NH₃⁸⁺ as a chain of two pairs: a lower bound from the local energy of a Jastrow function, built term by term from a shortlist

Two electrons move around these fixed nuclei, with positions (x, y, z) in bohr:
  1: charge 7 at (0, 0, −0.006)
  2: charge 1 at (0, 0, 0.274)
  3: charge 1 at (0, 0, 0.694)
  4: charge 1 at (0, 0, 0.974)
E is the ground-state energy. In atomic units, without the constant repulsion between the nuclei, H = −∇²/2 + V, where ∇ acts on the coordinates of both electrons, u is the distance between them, and V is 1/u plus the sum over electrons and nuclei of −(charge)/(distance). Write Δ for ∇².
A variational calculation with many Gaussians gives −56.604, a little above E (computed). The task is to prove a lower bound without a basis set.

Terms that are alike share a coefficient, and are written as sums:
  Σ is over all the nuclei
  Σ_A is over nucleus 1
  Σ_B is over nucleus 2
  Σ_C is over nucleus 3
  Σ_D is over nucleus 4
  Σ_K is over the pair (1, 2), 0.28 apart
  Σ_L is over the pair (3, 4), 0.28 apart
Inside a sum, a is an electron's distance from the first nucleus and b from the second. So |∇a| = 1 and Δa = 2/a, and c = ∇a·∇b is the cosine of the angle between the directions to the two nuclei. Also r² = x² + y² + z². A term for one electron stands for its sum over both.
Terms for both electrons depend on u and, inside a sum, on the electrons' distances a₁ and a₂ from the nucleus, on Hylleraas's coordinates s = a₁ + a₂ and t = a₁ − a₂, and on the scalar product h of their positions measured from it. In those terms p = a₁a₂, and c is instead h/p, the cosine of the angle between the electrons. Then
  |∇s|² = 2, |∇t|² = 2, |∇u|² = 2, |∇h|² = (s² + t²)/2, ∇s·∇t = 0, ∇s·∇u = s(1 − c)/u, ∇s·∇h = sc, ∇t·∇u = t(1 + c)/u, ∇t·∇h = −tc, ∇u·∇h = −u, Δs = 2s/p, Δt = −2t/p, Δu = 4/u, Δh = 0.
They may also use g = Σ(1/(0.02 + a²)), with a subscript for the electron.

The local energy of φ = exp(−S) is
  W = Hφ/φ = V + ΔS/2 − |∇S|²/2.
For any state ψ, integration by parts gives ⟨ψ|H − W|ψ⟩ = ∫|∇ψ − ψ∇φ/φ|²/2 ≥ 0, so E ≥ inf W (Barta's inequality). Here S must be finite inside the region. It may have cusps, but no kink across a surface, which would add a delta function to W. W is concave in the coefficients of S, so optimizing them is a convex problem with one constraint for each configuration, and only a few constraints are active. Adding a multiple of f to S changes W at the rate Δf/2 − ∇S·∇f. It can raise the best bound by at most its coefficient times the sum of these rates, weighted by the active constraints' Lagrange multipliers. Limits are for ε → 0⁺. Where W diverges, the constraint is that its leading coefficient is not negative, and the rates are those of that coefficient. The rates use the printed coefficients. Multipliers and optimized values are only computed. The multipliers add up to 1, apart from those where W diverges, and negligible ones are left out. “Proved” means that W ≥ the bound was verified for all configurations by interval arithmetic on boxes, with 1/r as a coordinate far away, and with each pole bounded through its coefficient. In six dimensions that is costly, so only the last S is proved. To keep it affordable, the optimization holds the coefficient of each pole at a nucleus above 0.084, and that of 1/u above 0.15. The proved bound is rounded down, and the gaps and the final percentage come from the printed energies.

Start with S = α Σ_A(a) + β Σ_B(a) + γ Σ_C(a) + δ Σ_D(a), a product of orbitals on all the nuclei. W's poles at the nuclei must not be negative, so α ≥ 7, β ≥ 1, γ ≥ 1 and δ ≥ 1. But far away all the ∇a are parallel, so |∇S|² tends to at least 200, and the best bound is only −100. S needs each cusp only near its own nucleus.

The first new term comes from a scan of logarithms and reciprocals of sums over the nuclei, with constants sized from the charges and the variational calculation. Every candidate in turn is added, with all the coefficients roughly optimized, and one is picked by how much of the gap to the computed E it closes, with a penalty for its length. The other candidates shown are sampled afterwards, favouring those that gain, but leaving out any that beat it or nearly tie.

Round 1. About 180 candidates are tried for a term ηf, including these:
  f = ln(5 Σ_A(exp(−4a)) + Σ_B(exp(−4a)) + Σ_C(exp(−4a)) + Σ_D(exp(−4a))).
  f = ln(Σ(exp(−8a))), for which, with m for the sum, ∇m = Σ((−8 exp(−8a))∇a), Δm = Σ((64 − 16/a) exp(−8a)) and Δf = Δm/m − |∇m|²/m².
  f = ln(Σ(1/(0.1 + a²))), for which, with m for the sum, ∇m = Σ((−2a/(0.1 + a²)²)∇a), Δm = Σ(8a²/(0.1 + a²)³ − 6/(0.1 + a²)²) and Δf = Δm/m − |∇m|²/m².
With all the coefficients optimized again:
  f | best η | bound
  ln(5 Σ_A(exp(−4a)) + Σ_B(exp(−4a)) + Σ_C(exp(−4a)) + Σ_D(exp(−4a))) | −0.77 | −59.1
  ln(Σ(exp(−8a))) | −0.17 | −60.3
  ln(Σ(1/(0.1 + a²))) | no gain (meaning under about 1% of what is left to gain)
Keep ln(5 Σ_A(exp(−4a)) + Σ_B(exp(−4a)) + Σ_C(exp(−4a)) + Σ_D(exp(−4a))), so that S = α Σ_A(a) + β Σ_B(a) + γ Σ_C(a) + δ Σ_D(a) + η ln(5 Σ_A(exp(−4a)) + Σ_B(exp(−4a)) + Σ_C(exp(−4a)) + Σ_D(exp(−4a))).
Refined further, the optimum has η ≈ −0.772, δ ≈ 0.632, γ ≈ −0.595, β ≈ 0.011 and α ≈ 4.23, and before rounding gives inf W ≈ −59.17 (computed), which leaves a gap of 2.6 to the computed E.
At the optimum, the active constraints are:
  (1) electron 1 at (−0.124, 0.001, 0.098), 0.16 from nucleus 1; electron 2 at (0.395, 0, −0.174), 0.43 from nucleus 1; u ≈ 0.59: multiplier 0.94
  (2) electron 1 at (0, 0, 0.35), 0.076 from nucleus 2; electron 2 at (0, 0, −0.19), 0.18 from nucleus 1; u ≈ 0.54: multiplier 0.06
  (3) electron 1 at (ε, 0, −0.006), on nucleus 1; electron 2 at (0.2, 0, −1.7), 1.7 from nucleus 1; u ≈ 1.7: εW → α − 3.7η − 7 (to three digits), multiplier 5.4
  (4) electron 1 at (ε, 0, 0.274), on nucleus 2; electron 2 at (0.12, 0, −0.29), 0.31 from nucleus 1; u ≈ 0.58: εW → β − 1.39η − 1 (to three digits), multiplier 0.075

Later terms often gain nothing until others are there, so a larger search, which is not shown, first makes a shortlist. From about 350 simple terms, sized in the same way, it adds many to S, picking each to reduce the mean square of W's shortfall below a goal near the computed E. It then drops the least useful of them until nine are left, and repeats the adding and dropping twice more.
The later rounds go back to the S of round 1, and only decide in what order to add these terms, and when to stop. Each optimizes roughly with every unused one, then fully with the three that look best, and keeps the best of those. Their pairs are tried too, and the best pair is kept instead if it does clearly better and none of the three gains much alone. Only then are the pairs shown, without near-ties. A few other terms are drawn at random for comparison. They are never kept, and are left out if they nearly tie with the best of the three, or beat it.

Round 2. The shortlist has nine candidates for a term ζf, and these look best:
  f = Σ(u/(1 + s)²), Δf = Σ(4/(u(1 + s)²) − 4s(1 − c)/(u(1 + s)³) − 4su/(p(1 + s)³) + 12u/(1 + s)⁴).
  f = Σ_B(u/(1 + s)), Δf = Σ_B(4/(u(1 + s)) − 2s(1 − c)/(u(1 + s)²) − 2su/(p(1 + s)²) + 4u/(1 + s)³).
  f = u/(0.5 + u), Δf = 4/(u(0.5 + u)) − 8/(0.5 + u)² + 4u/(0.5 + u)³.
Others, for comparison:
  f = Σ_B(h/(0.3 + s)), Δf = Σ_B(−2hs/(p(0.3 + s)²) − 2sc/(0.3 + s)² + 4h/(0.3 + s)³).
  f = Σ_A(u/(0.3 + s)), Δf = Σ_A(4/(u(0.3 + s)) − 2s(1 − c)/(u(0.3 + s)²) − 2su/(p(0.3 + s)²) + 4u/(0.3 + s)³).
  f = (g₁ + g₂)/(0.2 + u).
With all the coefficients optimized again:
  f | rates at (1), (2), (3), (4) | weighted sum | best ζ | bound
  Σ(u/(1 + s)²) | −8.8, −12, −0.17, −0.29 | −9.9 | −0.058 | −58.81
  Σ_B(u/(1 + s)) | −5.8, −7.4, 0, −0.23 | −5.9 | −0.12 | −58.73
  u/(0.5 + u) | −5.2, −5.5, 0, 0 | −5.2 | −0.16 | −58.68
  Σ_B(h/(0.3 + s)) | 3.6, 4.9, 0, 0 | 3.7 | 0.056 | −58.97
  Σ_A(u/(0.3 + s)) | −8.6, −8.8, −0.42, 0 | −11 | −0.041 | −58.88
  (g₁ + g₂)/(0.2 + u) | 2400, 1500, 0, 0 | 2300 | 0.00013 | −58.96
Keep u/(0.5 + u), so that S = α Σ_A(a) + β Σ_B(a) + γ Σ_C(a) + δ Σ_D(a) + η ln(5 Σ_A(exp(−4a)) + Σ_B(exp(−4a)) + Σ_C(exp(−4a)) + Σ_D(exp(−4a))) + ζu/(0.5 + u).
Refined further, the optimum has ζ ≈ −0.17, η ≈ −0.739, δ ≈ 0.498, γ ≈ −0.497, β ≈ 0.0572 and α ≈ 4.35, and before rounding gives inf W ≈ −58.68 (computed), which leaves a gap of 2.1.
At the optimum, the active constraints are:
  (1) electron 1 at (0.11, 0, 0.07), 0.13 from nucleus 1; electron 2 at (1.21, 0, −0.27), 1.2 from nucleus 1; u ≈ 1.2: multiplier 0.89
  (2) electron 1 at (0, 0, 0.36), 0.086 from nucleus 2; electron 2 at (0.03, 0, 0.07), 0.082 from nucleus 1; u ≈ 0.29: multiplier 0.11
  (3) electron 1 at (ε, 0, −0.006), on nucleus 1; electron 2 at (0.2, 0, −1.7), 1.7 from nucleus 1; u ≈ 1.7: εW → α − 3.7η − 7 (to three digits), multiplier 5.2

Round 3. The shortlist has eight candidates for a term κf, and these look best:
  f = Σ_K(ln(0.1 + ab)), Δf = Σ_K(2a/(b(0.1 + ab)) + 2b/(a(0.1 + ab)) + 2c/(0.1 + ab) − a²/(0.1 + ab)² − b²/(0.1 + ab)² − 2abc/(0.1 + ab)²).
  f = Σ_K(a/(0.2 + b)), Δf = Σ_K(2/(a(0.2 + b)) − 2a/(b(0.2 + b)²) − 2c/(0.2 + b)² + 2a/(0.2 + b)³).
  f = Σ_B(a²/(0.5 + a)), Δf = Σ_B(6/(0.5 + a) − 6a/(0.5 + a)² + 2a²/(0.5 + a)³).
Others, for comparison:
  f = Σ_A(u/(0.2 + s)), Δf = Σ_A(4/(u(0.2 + s)) − 2s(1 − c)/(u(0.2 + s)²) − 2su/(p(0.2 + s)²) + 4u/(0.2 + s)³).
  f = Σ_A(t²/(0.2 + s + u)), Δf = Σ_A(4/(0.2 + s + u) − 4t²/(p(0.2 + s + u)) − 4t²(2 + c)/(u(0.2 + s + u)²) − 2st²/(p(0.2 + s + u)²) + 4st²(1 − c)/(u(0.2 + s + u)³) + 8t²/(0.2 + s + u)³).
With all the coefficients optimized again:
  f | rates at (1), (2), (3) | weighted sum | best κ | bound
  Σ_K(ln(0.1 + ab)) | −6.8, 23, 2.8 | 11 | 0.056 | −58.44
  Σ_K(a/(0.2 + b)) | −0.32, −18, 2.1 | 8.7 | 0.066 | −58.34
  Σ_B(a²/(0.5 + a)) | −2.8, 8.7, 0 | −1.5 | −0.79 | −58.06
  Σ_A(u/(0.2 + s)) | 2.5, 10, −0.47 | 0.88 | no gain
  Σ_A(t²/(0.2 + s + u)) | −4.2, −5.0, −1.2 | −11 | −0.20 | −58.36
Keep Σ_B(a²/(0.5 + a)), so that S = α Σ_A(a) + β Σ_B(a) + γ Σ_C(a) + δ Σ_D(a) + η ln(5 Σ_A(exp(−4a)) + Σ_B(exp(−4a)) + Σ_C(exp(−4a)) + Σ_D(exp(−4a))) + ζu/(0.5 + u) + κ Σ_B(a²/(0.5 + a)).
Refined further, the optimum has κ ≈ −0.83, ζ ≈ −0.177, η ≈ −0.689, δ ≈ 0.581, γ ≈ −0.167, β ≈ 0.183 and α ≈ 4.55, and before rounding gives inf W ≈ −58.06 (computed), which leaves a gap of 1.5.
At the optimum, the active constraints are:
  (1) electron 1 at (0.076, 0, −0.02), 0.077 from nucleus 1; electron 2 at (0.413, 0, −0.093), 0.42 from nucleus 1; u ≈ 0.34: multiplier 0.59
  (2) electron 1 at (−0.183, 0, 0.066), 0.20 from nucleus 1; electron 2 at (0.183, 0, 0.066), 0.20 from nucleus 1; u ≈ 0.37: multiplier 0.31
  (3) electron 1 at (0, 0, 0.34), 0.066 from nucleus 2; electron 2 at (0.02, 0, 0.07), 0.079 from nucleus 1; u ≈ 0.27: multiplier 0.1

Round 4. The shortlist has seven candidates for a term νf, and these look best:
  f = Σ_K(a/(0.2 + b)).
  f = Σ_A(t²/(0.5 + u)²), Δf = Σ_A(4/(0.5 + u)² − 4t²/(p(0.5 + u)²) − 8t²(2 + c)/(u(0.5 + u)³) + 12t²/(0.5 + u)⁴).
  f = Σ_K(ln(0.1 + ab)).
Others, for comparison:
  f = Σ_B(ln(0.05 + a)), Δf = Σ_B(2/(a(0.05 + a)) − 1/(0.05 + a)²).
  f = ln(Σ(exp(−4a))), for which, with m for the sum, ∇m = Σ((−4 exp(−4a))∇a), Δm = Σ((16 − 8/a) exp(−4a)) and Δf = Δm/m − |∇m|²/m².
With all the coefficients optimized again:
  f | rates at (1), (2), (3) | weighted sum | best ν | bound
  Σ_K(a/(0.2 + b)) | 7.0, −7.5, −35 | −1.7 | −0.065 | −57.95
  Σ_A(t²/(0.5 + u)²) | −13, 2.7, −11 | −7.9 | −0.043 | −57.77
  Σ_K(ln(0.1 + ab)) | −0.95, −5.5, 36 | 1.3 | 0.054 | −58.02
  Σ_B(ln(0.05 + a)) | −12.8, −3.98, 77.3 | −1.1 | no gain
  ln(Σ(exp(−4a))) | 5.7, 8.7, −45 | 1.6 | 0.087 | −57.99
Keep Σ_A(t²/(0.5 + u)²), so that S = α Σ_A(a) + β Σ_B(a) + γ Σ_C(a) + δ Σ_D(a) + η ln(5 Σ_A(exp(−4a)) + Σ_B(exp(−4a)) + Σ_C(exp(−4a)) + Σ_D(exp(−4a))) + ζu/(0.5 + u) + κ Σ_B(a²/(0.5 + a)) + ν Σ_A(t²/(0.5 + u)²).
Refined further, the optimum has ν ≈ −0.0427, κ ≈ −0.639, ζ ≈ −0.213, η ≈ −0.7, δ ≈ 0.488, γ ≈ −0.109, β ≈ 0.111 and α ≈ 4.49, and before rounding gives inf W ≈ −57.77 (computed), which leaves a gap of 1.2.
At the optimum, the active constraints are:
  (1) electron 1 at (−0.152, 0, 0.104), 0.19 from nucleus 1; electron 2 at (0.24, 0, −0.055), 0.24 from nucleus 1; u ≈ 0.42: multiplier 0.83
  (2) electron 1 at (0, 0, −0.09), 0.084 from nucleus 1; electron 2 at (0, 0, −0.45), 0.44 from nucleus 1; u ≈ 0.36: multiplier 0.13
  (3) electron 1 at (0, 0, 0.33), 0.056 from nucleus 2; electron 2 at (0.04, 0, 0.08), 0.095 from nucleus 1; u ≈ 0.25: multiplier 0.04
  (4) electron 1 at (ε, 0, −0.006), on nucleus 1; electron 2 at (0.9/ε, 0, −0.5/ε), far away: εW → α − 3.7η − 7 (to three digits), multiplier 3.3
  (5) electron 1 at (0.04, 0, −0.07), 0.075 from nucleus 1; electron 2 at (0.04 + 0.8ε, −0.5ε, 0.3ε − 0.07), 0.075 from nucleus 1; u → 0: εW → 4.04ζ + 1.01 (to three digits), multiplier 1.2
  (6) electron 1 at (ε, 0, 0.274), on nucleus 2; electron 2 at (0.16, 0, −0.31), 0.34 from nucleus 1; u ≈ 0.61: εW → β − 1.39η − 1 (to three digits), multiplier 0.2

Round 5. The shortlist has six candidates for a term τf, and these look best:
  f = u/(0.2 + u), Δf = 4/(u(0.2 + u)) − 8/(0.2 + u)² + 4u/(0.2 + u)³.
  f = Σ(u/(1 + s)²).
  f = Σ_B(u/(1 + s)).
Others, for comparison:
  f = Σ(u/(0.2 + s)²), Δf = Σ(4/(u(0.2 + s)²) − 4s(1 − c)/(u(0.2 + s)³) − 4su/(p(0.2 + s)³) + 12u/(0.2 + s)⁴).
  f = ln(Σ_A(exp(−4a)) + Σ_B(exp(−4a)) + 5 Σ_C(exp(−4a)) + Σ_D(exp(−4a))).
With all the coefficients optimized again:
  f | rates at (1), (2), (3), (4), (5), (6) | weighted sum | best τ | bound
  u/(0.2 + u) | −6.1, 1.5, 2.9, 0, 10, 0 | 7.2 | 0.060 | −57.65
  Σ(u/(1 + s)²) | −9.8, 7.2, 2.9, 0, 2.8, −0.29 | −3.8 | −0.059 | −57.66
  Σ_B(u/(1 + s)) | −5.5, 3.8, 1.3, 0, 1.2, −0.23 | −2.6 | −0.12 | −57.62
  Σ(u/(0.2 + s)²) | −25, 31, −63, 0, 20, −2.3 | 4.3 | no gain
  ln(Σ_A(exp(−4a)) + Σ_B(exp(−4a)) + 5 Σ_C(exp(−4a)) + Σ_D(exp(−4a))) | 10, 19, −45, −2.4, 0, −1.7 | 0.71 | no gain
Keep Σ_B(u/(1 + s)), so that S = α Σ_A(a) + β Σ_B(a) + γ Σ_C(a) + δ Σ_D(a) + η ln(5 Σ_A(exp(−4a)) + Σ_B(exp(−4a)) + Σ_C(exp(−4a)) + Σ_D(exp(−4a))) + ζu/(0.5 + u) + κ Σ_B(a²/(0.5 + a)) + ν Σ_A(t²/(0.5 + u)²) + τ Σ_B(u/(1 + s)).
Refined further, the optimum has τ ≈ −0.126, ν ≈ −0.0943, κ ≈ −0.558, ζ ≈ −0.15, η ≈ −0.686, δ ≈ 0.507, γ ≈ −0.186, β ≈ 0.131 and α ≈ 4.55, and before rounding gives inf W ≈ −57.62 (computed), which leaves a gap of 1.0.
At the optimum, the active constraints with the largest multipliers, apart from those where W diverges, are:
  (1) electron 1 at (−0.04, 0, −0.19), 0.19 from nucleus 1; electron 2 at (0.17, 0, 0.12), 0.21 from nucleus 1; u ≈ 0.37: multiplier 0.28
  (2) electron 1 at (0.1, 0, 0.01), 0.10 from nucleus 1; electron 2 at (0.2, 0, 0.17), 0.23 from nucleus 2; u ≈ 0.19: multiplier 0.28
  (3) electron 1 at (−0.2, 0.01, 0.04), 0.21 from nucleus 1; electron 2 at (0.2, 0, 0.03), 0.20 from nucleus 1; u ≈ 0.40: multiplier 0.25
  (4) electron 1 at (0.14, 0, 0.03), 0.14 from nucleus 1; electron 2 at (0.32, 0, −0.47), 0.56 from nucleus 1; u ≈ 0.53: multiplier 0.17

Round 6. The shortlist has five candidates for a term ξf, and these look best:
  f = Σ_K(a/(0.2 + b)).
  f = Σ_A(1/(0.01 + a²)), Δf = Σ_A(8a²/(0.01 + a²)³ − 6/(0.01 + a²)²).
  f = Σ_K(ln(0.1 + ab)).
Another, for comparison:
  f = Σ(u²/(0.3 + s)³), Δf = Σ(12/(0.3 + s)³ − 12s(1 − c)/(0.3 + s)⁴ − 6su²/(p(0.3 + s)⁴) + 24u²/(0.3 + s)⁵).
With all the coefficients optimized again:
  f | best ξ | bound
  Σ_K(a/(0.2 + b)) | −0.030 | −57.549
  Σ_A(1/(0.01 + a²)) | 0.000068 | −57.495
  Σ_K(ln(0.1 + ab)) | 0.080 | −57.502
  Σ(u²/(0.3 + s)³) | no gain
Keep Σ_A(1/(0.01 + a²)), so that S = α Σ_A(a) + β Σ_B(a) + γ Σ_C(a) + δ Σ_D(a) + η ln(5 Σ_A(exp(−4a)) + Σ_B(exp(−4a)) + Σ_C(exp(−4a)) + Σ_D(exp(−4a))) + ζu/(0.5 + u) + κ Σ_B(a²/(0.5 + a)) + ν Σ_A(t²/(0.5 + u)²) + τ Σ_B(u/(1 + s)) + ξ Σ_A(1/(0.01 + a²)).
Refined further, the optimum has ξ ≈ 0.0000691, τ ≈ −0.135, ν ≈ −0.111, κ ≈ −0.592, ζ ≈ −0.145, η ≈ −0.679, δ ≈ 0.495, γ ≈ −0.161, β ≈ 0.141 and α ≈ 4.57, and before rounding gives inf W ≈ −57.5 (computed), which leaves a gap of 0.90.
At the optimum, the active constraints with the largest multipliers, apart from those where W diverges, are:
  (1) electron 1 at (0.21, 0, 0.04), 0.21 from nucleus 1; electron 2 at (−0.17, 0.12, 0.04), 0.21 from nucleus 1; u ≈ 0.40: multiplier 0.34
  (2) electron 1 at (0.088, 0, 0.001), 0.088 from nucleus 1; electron 2 at (0.187, 0, 0.162), 0.22 from nucleus 2; u ≈ 0.19: multiplier 0.34
  (3) electron 1 at (0, 0, −0.21), 0.20 from nucleus 1; electron 2 at (0.17, 0, 0.12), 0.21 from nucleus 1; u ≈ 0.37: multiplier 0.19
  (4) electron 1 at (0, 0, −0.05), 0.044 from nucleus 1; electron 2 at (0.4/ε, 0, −0.9/ε), far away: multiplier 0.11

Round 7. The shortlist has four candidates for a term θf, and these look best:
  f = Σ_K(a/(0.2 + b)).
  f = Σ(u/(1 + s)²).
  f = Σ_K(ln(0.1 + ab)).
Others, for comparison:
  f = Σ_A(u/(0.3 + s)).
  f = Σ_B(t²/(0.2 + u)²), Δf = Σ_B(4/(0.2 + u)² − 4t²/(p(0.2 + u)²) − 8t²(2 + c)/(u(0.2 + u)³) + 12t²/(0.2 + u)⁴).
With all the coefficients optimized again:
  f | best θ | bound
  Σ_K(a/(0.2 + b)) | −0.027 | −57.42
  Σ(u/(1 + s)²) | 0.076 | −57.47
  Σ_K(ln(0.1 + ab)) | 0.052 | −57.38
  Σ_A(u/(0.3 + s)) | no gain
  Σ_B(t²/(0.2 + u)²) | 0.0041 | −57.48
Keep Σ_K(ln(0.1 + ab)), so that S = α Σ_A(a) + β Σ_B(a) + γ Σ_C(a) + δ Σ_D(a) + η ln(5 Σ_A(exp(−4a)) + Σ_B(exp(−4a)) + Σ_C(exp(−4a)) + Σ_D(exp(−4a))) + ζu/(0.5 + u) + κ Σ_B(a²/(0.5 + a)) + ν Σ_A(t²/(0.5 + u)²) + τ Σ_B(u/(1 + s)) + ξ Σ_A(1/(0.01 + a²)) + θ Σ_K(ln(0.1 + ab)).
Refined further, the optimum has θ ≈ 0.0507, ξ ≈ 0.000123, τ ≈ −0.155, ν ≈ −0.152, κ ≈ −0.619, ζ ≈ −0.135, η ≈ −0.557, δ ≈ 0.295, γ ≈ 0.025, β ≈ 0.169 and α ≈ 4.88, and before rounding gives inf W ≈ −57.38 (computed), which leaves a gap of 0.78.
At the optimum, the active constraints with the largest multipliers, apart from those where W diverges, are:
  (1) electron 1 at (−0.12, 0.2, −0.01), 0.23 from nucleus 1; electron 2 at (0.23, 0, −0.01), 0.23 from nucleus 1; u ≈ 0.40: multiplier 0.38
  (2) electron 1 at (0.02, 0, −0.21), 0.20 from nucleus 1; electron 2 at (0.22, 0, 0.1), 0.24 from nucleus 1; u ≈ 0.37: multiplier 0.36
  (3) electron 1 at (0.04, 0, 0.03), 0.054 from nucleus 1; electron 2 at (0.13, 0, 0.14), 0.19 from nucleus 2; u ≈ 0.14: multiplier 0.21
  (4) electron 1 at (0.02, 0, 0.34), 0.069 from nucleus 2; electron 2 at (0.18, 0, 0.03), 0.18 from nucleus 1; u ≈ 0.35: multiplier 0.05

Round 8. The shortlist has three candidates for a term ωf:
  f = Σ(u/(1 + s)²).
  f = Σ_K(a/(0.2 + b)).
  f = u/(0.2 + u).
Another, for comparison:
  f = ln(Σ_A(exp(−8a)) + Σ_B(exp(−8a)) + Σ_C(exp(−8a)) + 0.2 Σ_D(exp(−8a))).
With all the coefficients optimized again:
  f | best ω | bound
  Σ(u/(1 + s)²) | 0.20 | −57.27
  Σ_K(a/(0.2 + b)) | −0.031 | −57.32
  u/(0.2 + u) | 0.081 | −57.35
  ln(Σ_A(exp(−8a)) + Σ_B(exp(−8a)) + Σ_C(exp(−8a)) + 0.2 Σ_D(exp(−8a))) | no gain
Keep Σ(u/(1 + s)²), so that S = α Σ_A(a) + β Σ_B(a) + γ Σ_C(a) + δ Σ_D(a) + η ln(5 Σ_A(exp(−4a)) + Σ_B(exp(−4a)) + Σ_C(exp(−4a)) + Σ_D(exp(−4a))) + ζu/(0.5 + u) + κ Σ_B(a²/(0.5 + a)) + ν Σ_A(t²/(0.5 + u)²) + τ Σ_B(u/(1 + s)) + ξ Σ_A(1/(0.01 + a²)) + θ Σ_K(ln(0.1 + ab)) + ω Σ(u/(1 + s)²).
Refined further, the optimum has ω ≈ 0.201, θ ≈ 0.0467, ξ ≈ 0.000105, τ ≈ −0.529, ν ≈ −0.134, κ ≈ −0.33, ζ ≈ −0.137, η ≈ −0.618, δ ≈ 0.361, γ ≈ −0.164, β ≈ 0.0949 and α ≈ 4.67, and before rounding gives inf W ≈ −57.27 (computed), which leaves a gap of 0.67.
At the optimum, the active constraints with the largest multipliers, apart from those where W diverges, are:
  (1) electron 1 at (0.03, 0, −0.2), 0.20 from nucleus 1; electron 2 at (0.2, 0, 0.1), 0.23 from nucleus 1; u ≈ 0.34: multiplier 0.41
  (2) electron 1 at (−0.07, 0.2, 0.02), 0.21 from nucleus 1; electron 2 at (0.21, 0, 0.02), 0.21 from nucleus 1; u ≈ 0.34: multiplier 0.36
  (3) electron 1 at (0.006, 0.044, 0.028), 0.056 from nucleus 1; electron 2 at (0.26, 0, 0.092), 0.28 from nucleus 1; u ≈ 0.27: multiplier 0.16
  (4) electron 1 at (0.037, 0, 0.04), 0.059 from nucleus 1; electron 2 at (0.005, 0, 0.354), 0.080 from nucleus 2; u ≈ 0.32: multiplier 0.06

Round 9. The shortlist has two candidates for a term σf:
  f = Σ_K(a/(0.2 + b)).
  f = u/(0.2 + u).
Others, for comparison:
  f = Σ_L(ab/(a + b)), Δf = Σ_L(2a/(b(a + b)) + 2b/(a(a + b)) + 2c/(a + b) − 2a(2 + c)/(a + b)² − 2b(2 + c)/(a + b)² + 4ab(1 + c)/(a + b)³).
  f = ln(0.03 Σ_A(exp(−15a)) + Σ_B(exp(−15a)) + Σ_C(exp(−15a)) + Σ_D(exp(−15a))).
  f = z²/(0.01 + r²), Δf = 2/(0.01 + r²) − 14z²/(0.01 + r²)² + 8r²z²/(0.01 + r²)³.
With all the coefficients optimized again:
  f | best σ | bound
  Σ_K(a/(0.2 + b)) | −0.037 | −57.17
  u/(0.2 + u) | 0.055 | −57.14
  Σ_L(ab/(a + b)) | no gain
  ln(0.03 Σ_A(exp(−15a)) + Σ_B(exp(−15a)) + Σ_C(exp(−15a)) + Σ_D(exp(−15a))) | no gain
  z²/(0.01 + r²) | no gain
Keep u/(0.2 + u), so that S = α Σ_A(a) + β Σ_B(a) + γ Σ_C(a) + δ Σ_D(a) + η ln(5 Σ_A(exp(−4a)) + Σ_B(exp(−4a)) + Σ_C(exp(−4a)) + Σ_D(exp(−4a))) + ζu/(0.5 + u) + κ Σ_B(a²/(0.5 + a)) + ν Σ_A(t²/(0.5 + u)²) + τ Σ_B(u/(1 + s)) + ξ Σ_A(1/(0.01 + a²)) + θ Σ_K(ln(0.1 + ab)) + ω Σ(u/(1 + s)²) + σu/(0.2 + u).
Refined further, the optimum has σ ≈ 0.0552, ω ≈ 0.246, θ ≈ 0.0516, ξ ≈ 0.000101, τ ≈ −0.483, ν ≈ −0.15, κ ≈ −0.339, ζ ≈ −0.317, η ≈ −0.605, δ ≈ 0.382, γ ≈ −0.159, β ≈ 0.0982 and α ≈ 4.7, and before rounding gives inf W ≈ −57.14 (computed), which leaves a gap of 0.54.
At the optimum, the active constraints with the largest multipliers, apart from those where W diverges, are:
  (1) electron 1 at (−0.2, 0, −0.02), 0.20 from nucleus 1; electron 2 at (0.2, 0, −0.01), 0.20 from nucleus 1; u ≈ 0.40: multiplier 0.37
  (2) electron 1 at (0.16, 0, −0.07), 0.17 from nucleus 1; electron 2 at (0.28, 0, 0.08), 0.29 from nucleus 1; u ≈ 0.19: multiplier 0.29
  (3) electron 1 at (0.05, 0, 0.02), 0.056 from nucleus 1; electron 2 at (0.18, 0, 0.11), 0.21 from nucleus 1; u ≈ 0.16: multiplier 0.12
  (4) electron 1 at (0.01, 0, 0.35), 0.077 from nucleus 2; electron 2 at (0.15, 0, 0.04), 0.16 from nucleus 1; u ≈ 0.34: multiplier 0.08

Round 10. The shortlist has one candidate for a term λf:
  f = Σ_K(a/(0.2 + b)).
Another, for comparison:
  f = Σ_B(1/(1 + s)), Δf = Σ_B(4/(1 + s)³ − 2s/(p(1 + s)²)).
With all the coefficients optimized again:
  f | best λ | bound
  Σ_K(a/(0.2 + b)) | −0.042 | −57.05
  Σ_B(1/(1 + s)) | no gain
Keep Σ_K(a/(0.2 + b)), so that S = α Σ_A(a) + β Σ_B(a) + γ Σ_C(a) + δ Σ_D(a) + η ln(5 Σ_A(exp(−4a)) + Σ_B(exp(−4a)) + Σ_C(exp(−4a)) + Σ_D(exp(−4a))) + ζu/(0.5 + u) + κ Σ_B(a²/(0.5 + a)) + ν Σ_A(t²/(0.5 + u)²) + τ Σ_B(u/(1 + s)) + ξ Σ_A(1/(0.01 + a²)) + θ Σ_K(ln(0.1 + ab)) + ω Σ(u/(1 + s)²) + σu/(0.2 + u) + λ Σ_K(a/(0.2 + b)).
Refined further, the optimum has λ ≈ −0.0415, σ ≈ 0.0566, ω ≈ 0.253, θ ≈ 0.0399, ξ ≈ 0.0000983, τ ≈ −0.489, ν ≈ −0.15, κ ≈ −0.592, ζ ≈ −0.321, η ≈ −0.462, δ ≈ 0.109, γ ≈ 0.269, β ≈ 0.13 and α ≈ 5.35, and before rounding gives inf W ≈ −57.05 (computed), which leaves a gap of 0.45.

With the coefficients rounded one at a time, optimizing the rest again, and with room left for the interval arithmetic,
  S = 5.317 Σ_A(a) + 0.132 Σ_B(a) + 0.28 Σ_C(a) + 0.1 Σ_D(a) − 0.47 ln(5 Σ_A(exp(−4a)) + Σ_B(exp(−4a)) + Σ_C(exp(−4a)) + Σ_D(exp(−4a))) − 0.327u/(0.5 + u) − 0.6 Σ_B(a²/(0.5 + a)) − 0.15 Σ_A(t²/(0.5 + u)²) − 0.48 Σ_B(u/(1 + s)) + 0.0001 Σ_A(1/(0.01 + a²)) + 0.04 Σ_K(ln(0.1 + ab)) + 0.25 Σ(u/(1 + s)²) + 0.06u/(0.2 + u) − 0.04 Σ_K(a/(0.2 + b))
is proved to give E ≥ −57.1. Without the electrons' repulsion the energy would be −60.89 (computed), so the bound recovers about 88% of what the repulsion adds.